Ising model on the oblique lattice, with J₁, J₂, J₃, J₄, J₆ and h

The infinite oblique lattice consists of the integer points (x, y), with metric R² = 3x² + 2xy + 4y². Each site has a spin σ = ±1, and H = Σ J σᵢσⱼ − Σ h σᵢ, counting each pair once, with couplings labelled by symmetry class.

class | R² | example | pairs per site
1 | 3 | (0,0) to (1,0) | 1
2 | 4 | (0,0) to (0,1) | 1
3 | 5 | (1,0) to (0,1) | 1
4 | 9 | (0,0) to (1,1) | 1
6 | 15 | (1,0) to (0,2) | 1

Bound the ground-state energy per site, E₀, for (J₁, J₂, J₃, J₄, J₆, h) = (4, −2, −1, 1, −1, 3), (−3, 2, 1, −1, 1, 3), (4, 1, 2, 2, 1, 19), (3, 3, 3, 1, −1, 15), (3, −1, 2, −2, 1, 9) and (6, 1, 1, 2, 1, 3).

With spatial averages M = ⟨σ⟩ and C = ⟨σᵢσⱼ⟩, the energy per site is E = J₁C₁ + J₂C₂ + J₃C₃ + J₄C₄ + J₆C₆ − hM. An inequality that holds in every state of a small cluster can be averaged over all the cluster's symmetry images. That makes it a linear constraint on these moments in any configuration, periodic or not. Below, a, b, c, … are the values on a cluster's sites, in order, and brackets give the classes of their pairs. Each step adds a constraint that the last optimum violates, and minimizes E again. The steps were picked from a wider search, with the final certificate known.

For (4, −2, −1, 1, −1, 3), E = −3M + 4C₁ − 2C₂ − C₃ + C₄ − C₆. Term by term, E ≥ −12 at the moments (M, C₁, C₂, C₃, C₄, C₆) = (1, −1, 1, 1, −1, 1).
On the pair a (0,0), b (1,0) [in class 1], L₁ = ⟨(1−a)(1−b)⟩ = 1 − 2M + C₁ ≥ 0. It was −2 at the last optimum; now linear programming gives E ≥ −9 at (0, −1, 1, 1, −1, 1).
On the triangle a (0,0), b (1,0), c (0,1) [ab in class 1; ac in 2; bc in 3], ⟨(a+b−c)²⟩ = 3 + 2C₁ − 2C₂ − 2C₃ ≥ 1, as the sum is odd, so L₂ = 1 + C₁ − C₂ − C₃ ≥ 0. It was −2; now E ≥ −7 at (0, −1, 1, −1, −1, 1).
On (1,0), (0,1), (0,2) [bc in 2; ab in 3; ac in 6], (a+b−c)² ≥ 1 gives L₃ = 1 − C₂ + C₃ − C₆ ≥ 0. It was −2; now E ≥ −6 at (0, −1, 0, 0, −1, 1).
On (0,0), (1,0), (1,1) [ab in 1; bc in 2; ac in 4], (a+b+c)² ≥ 1 gives L₄ = 1 + C₁ + C₂ + C₄ ≥ 0. It was −1; now E ≥ −16/3 at (1/3, −1/3, 1/3, 1/3, −1, 1).
On (0,0), (1,1) [in class 4], L₅ = ⟨(1−a)(1−b)⟩ = 1 − 2M + C₄ ≥ 0. It was −2/3; now E ≥ −26/5 at (1/5, −3/5, 1/5, 1/5, −3/5, 1).
The certificate is E + 26/5 = (13/10)L₁ + (19/10)L₂ + (9/10)L₃ + (4/5)L₄ + (1/5)L₅ + (1/10)(1 − C₆), in which no term is negative. From above, a search of periodic cells suggests σ = −1 only where 2x + y ≡ 0, 1 mod 5 (5-site cell). Per cell 4 of 5, 2 of 5, 2 of 5, 4 of 5 and 0 of 5 pairs are antiparallel, which matches the optimum, so E₀ = −26/5.
Relative to the ordering energy (a uniformly random configuration’s energy minus this one’s), 26/5, the gap went 131%, 73%, 35%, 15%, 2.6%, 0, and dropping one constraint reopens it to 35% (L₁), 73% (L₂), 35% (L₃), 15% (L₄) or 2.6% (L₅). For general couplings the multipliers are (4J₁ + 2J₂ + 2J₃ − 6J₄ + 3h)/10 on L₁, (2J₁ − 4J₂ − 4J₃ + 2J₄ − h)/10 on L₂, (2J₁ − 4J₂ + 6J₃ + 2J₄ − h)/10 on L₃, (2J₁ + J₂ + J₃ + 2J₄ − h)/5 on L₄, (3J₄ + h − 2J₁ − J₂ − J₃)/5 on L₅ and (4J₂ + h − 2J₁ − 6J₃ − 2J₄ − 10J₆)/10 on (1 − C₆). Varying h alone, the proof holds for 2 ≤ h ≤ 7. Below 2 the structure is beaten by σ = −1 only where x ≡ 0 mod 2 (2-site cell), with moments (0, −1, 1, −1, −1, −1). Above 7 it is beaten by σ = +1 everywhere, with moments (1, 1, 1, 1, 1, 1).

For (−3, 2, 1, −1, 1, 3), E = −3M − 3C₁ + 2C₂ + C₃ − C₄ + C₆. With L₁ to L₅, E ≥ −11 at (1, 1, −1, −1, 1, −1).
On (0,0), (0,1) [in class 2], L₆ = ⟨(1−a)(1−b)⟩ = 1 − 2M + C₂ ≥ 0. It was −2; now E ≥ −8 at (0, 1, −1, −1, 1, −1).
On the sites of L₄, (b+c−a)² ≥ 1 gives L₇ = 1 − C₁ + C₂ − C₄ ≥ 0. It was −2; now E ≥ −7 at (1, 1, 1, −1, 1, −1).
On (1,0), (0,2) [in class 6], L₈ = ⟨(1−a)(1−b)⟩ = 1 − 2M + C₆ ≥ 0. It was −2; now E ≥ −6 at (0, 1, −1, −1, −1, −1).
On the sites of L₃, (a+b+c)² ≥ 1 gives L₉ = 1 + C₂ + C₃ + C₆ ≥ 0. It was −2; now E ≥ −11/2 at (1/2, 1, 0, −1, 0, 0).
On (1,0), (0,1) [in class 3], L₁₀ = ⟨(1−a)(1−b)⟩ = 1 − 2M + C₃ ≥ 0. It was −1; now E ≥ −5 at (1/3, 1, −1/3, −1/3, −1/3, −1/3).
The certificate is E + 5 = (1/2)L₆ + L₇ + (1/2)L₈ + (1/2)L₉ + (1/2)L₁₀ + 2(1 − C₁). Take σ = −1 only where y ≡ 0 mod 3 (3-site cell). Per cell 0 of 3, 2 of 3, 2 of 3, 2 of 3 and 2 of 3 pairs are antiparallel, which matches the optimum, so E₀ = −5.
Relative to the ordering energy, 5, the gap went 120%, 60%, 40%, 20%, 10%, 0, and dropping one constraint reopens it to 27% (L₇), 10% (L₈), 20% (L₉) or 10% (L₁₀). Dropping just L₆ costs nothing. As C₆ = −1/3 − (1/3)L₆ + (2/3)L₈ + (1/3)L₉ − (1/3)L₁₀, any configuration within ε of E₀ has −1/3 − (2/3)ε ≤ C₆ ≤ −1/3 + (4/3)ε.

For (4, 1, 2, 2, 1, 19), E = −19M + 4C₁ + C₂ + 2C₃ + 2C₄ + C₆. With L₁ to L₁₀, E ≥ −29/3 at (1/3, −1/3, −1/3, −1/3, −1/3, −1/3).
On the parallelogram a (1,−1), b (0,0), c (1,0), d (0,1) [bc in 1; ac, bd in 2; ab, cd in 3; ad in 6], ⟨(a+b+c+d−1)²⟩ = 5 − 8M + 2C₁ + 4C₂ + 4C₃ + 2C₆ ≥ 1, so L₁₁ = 2 − 4M + C₁ + 2C₂ + 2C₃ + C₆ ≥ 0. It was −4/3; now E ≥ −19/2 at (1/2, 0, 0, 0, 0, 0).
The certificate is E + 19/2 = (31/8)L₁ + 2L₅ + (3/4)L₆ + (7/8)L₈ + (7/4)L₁₀ + (1/8)L₁₁. Take σ = −1 only at (0,0), with periods (2,0), (0,2) (4-site cell). Per cell 2 of 4, 2 of 4, 2 of 4, 2 of 4 and 2 of 4 pairs are antiparallel, which matches the optimum, so E₀ = −19/2.
Relative to the ordering energy, 19/2, the gap went 1.8%, 0, and dropping one constraint reopens it to 33% (L₁), 37% (L₅), 5.3% (L₆), 16% (L₈), 12% (L₁₀) or 1.8% (L₁₁). The simpler choice of σ = +1 everywhere has moments (1, 1, 1, 1, 1, 1), so the certificate's nonzero term is L₁₁ = 4, and it lies (1/8)·4 = 1/2 above the lower bound.

For (3, 3, 3, 1, −1, 15), E = −15M + 3C₁ + 3C₂ + 3C₃ + C₄ − C₆. With L₁ to L₁₁, E ≥ −28/3 at (1/3, −1/3, −1/3, −1/3, −1/3, 1).
On the parallelogram a (0,0), b (1,0), c (0,1), d (1,1) [ab, cd in 1; ac, bd in 2; bc in 3; ad in 4], ⟨(a+b+c+d−1)²⟩ = 5 − 8M + 4C₁ + 4C₂ + 2C₃ + 2C₄ ≥ 1, so L₁₂ = 2 − 4M + 2C₁ + 2C₂ + C₃ + C₄ ≥ 0. It was −4/3; now E ≥ −17/2 at (1/2, 0, 0, 0, 0, 1).
The certificate is E + 17/2 = (7/4)L₁ + (3/8)L₅ + (7/4)L₆ + (19/8)L₁₀ + (5/8)L₁₂ + (1 − C₆). Take σ = −1 only where 2x + y ≡ 0 mod 4 (4-site cell). Per cell 2 of 4, 2 of 4, 2 of 4, 2 of 4 and 0 of 4 pairs are antiparallel, which matches the optimum, so E₀ = −17/2.
Relative to the ordering energy, 17/2, the gap went 9.8%, 0, and dropping one constraint reopens it to 14% (L₁), 5.9% (L₅), 14% (L₆), 7.2% (L₁₀) or 9.8% (L₁₂). For general couplings the multipliers are (2J₁ − 2J₂ − 2J₃ − 2J₄ + h)/4 on L₁, (6J₄ + h − 2J₁ − 2J₂ − 2J₃)/8 on L₅, (2J₂ + h − 2J₁ − 2J₃ − 2J₄)/4 on L₆, (6J₃ + h − 2J₁ − 2J₂ − 2J₄)/8 on L₁₀, (2J₁ + 2J₂ + 2J₃ + 2J₄ − h)/8 on L₁₂ and −J₆ on (1 − C₆). Varying h alone, the proof holds for 12 ≤ h ≤ 20. Below 12 the structure is beaten by σ = −1 only where x − y ≡ 0 mod 3 (3-site cell), with moments (1/3, −1/3, −1/3, −1/3, 1, 1). Above 20 it is beaten by σ = +1 everywhere, with moments (1, 1, 1, 1, 1, 1).

For (3, −1, 2, −2, 1, 9), E = −9M + 3C₁ − C₂ + 2C₃ − 2C₄ + C₆. With L₁ to L₁₂, E ≥ −9 at (0, −1, 1, −1, 1, −1).
On the sites of L₄, (a+b−c)² ≥ 1 gives L₁₃ = 1 + C₁ − C₂ − C₄ ≥ 0. It was −2; now E ≥ −13/2 at (1/2, 0, 0, 0, 1, 0).
The certificate is E + 13/2 = (13/8)L₁ + (7/8)L₈ + (7/4)L₁₀ + (1/8)L₁₁ + (5/4)L₁₃ + (3/4)(1 − C₄). Take σ = −1 only where x − y ≡ 0 mod 4 (4-site cell). Per cell 2 of 4, 2 of 4, 2 of 4, 0 of 4 and 2 of 4 pairs are antiparallel, which matches the optimum, so E₀ = −13/2.
Relative to the ordering energy, 13/2, the gap went 38%, 0, and dropping one constraint reopens it to 7.7% (L₁), 23% (L₈), 18% (L₁₀), 2.6% (L₁₁) or 38% (L₁₃). For general couplings the multipliers are (2J₁ + 2J₂ − 6J₃ − 6J₆ + 3h)/8 on L₁, (6J₆ + h − 2J₁ − 2J₂ − 2J₃)/8 on L₈, (2J₃ + h − 2J₁ − 2J₂ − 2J₆)/4 on L₁₀, (2J₁ + 2J₂ + 2J₃ + 2J₆ − h)/8 on L₁₁, (2J₁ − 2J₂ + 2J₃ + 2J₆ − h)/4 on L₁₃ and (2J₂ + h − 2J₁ − 2J₃ − 4J₄ − 2J₆)/4 on (1 − C₄). Varying h alone, the proof holds for 6 ≤ h ≤ 10. Below 6 the structure is beaten by σ = −1 only where x ≡ 0 mod 2 (2-site cell), with moments (0, −1, 1, −1, −1, −1). Above 10 it is beaten by σ = +1 everywhere, with moments (1, 1, 1, 1, 1, 1).

For (6, 1, 1, 2, 1, 3), E = −3M + 6C₁ + C₂ + C₃ + 2C₄ + C₆. With L₁ to L₁₃, E ≥ −9 at (0, −1, 1, −1, −1, −1).
The certificate is E + 9 = (1/2)L₁ + (1/2)L₁₁ + 5(1 + C₁) + 2(1 + C₄) + (1/2)(1 + C₆). Take σ = −1 only where x ≡ 0 mod 2 (2-site cell). Per cell 2 of 2, 0 of 2, 2 of 2, 2 of 2 and 2 of 2 pairs are antiparallel, which matches the optimum, so E₀ = −9.
The simpler choice of σ = +1 everywhere has moments (1, 1, 1, 1, 1, 1), so the certificate's nonzero terms are L₁₁ = 4, 1 + C₁ = 2, 1 + C₄ = 2 and 1 + C₆ = 2, and it lies (1/2)·4 + 5·2 + 2·2 + (1/2)·2 = 17 above the lower bound.

The searches whose results were kept took 0.4 s.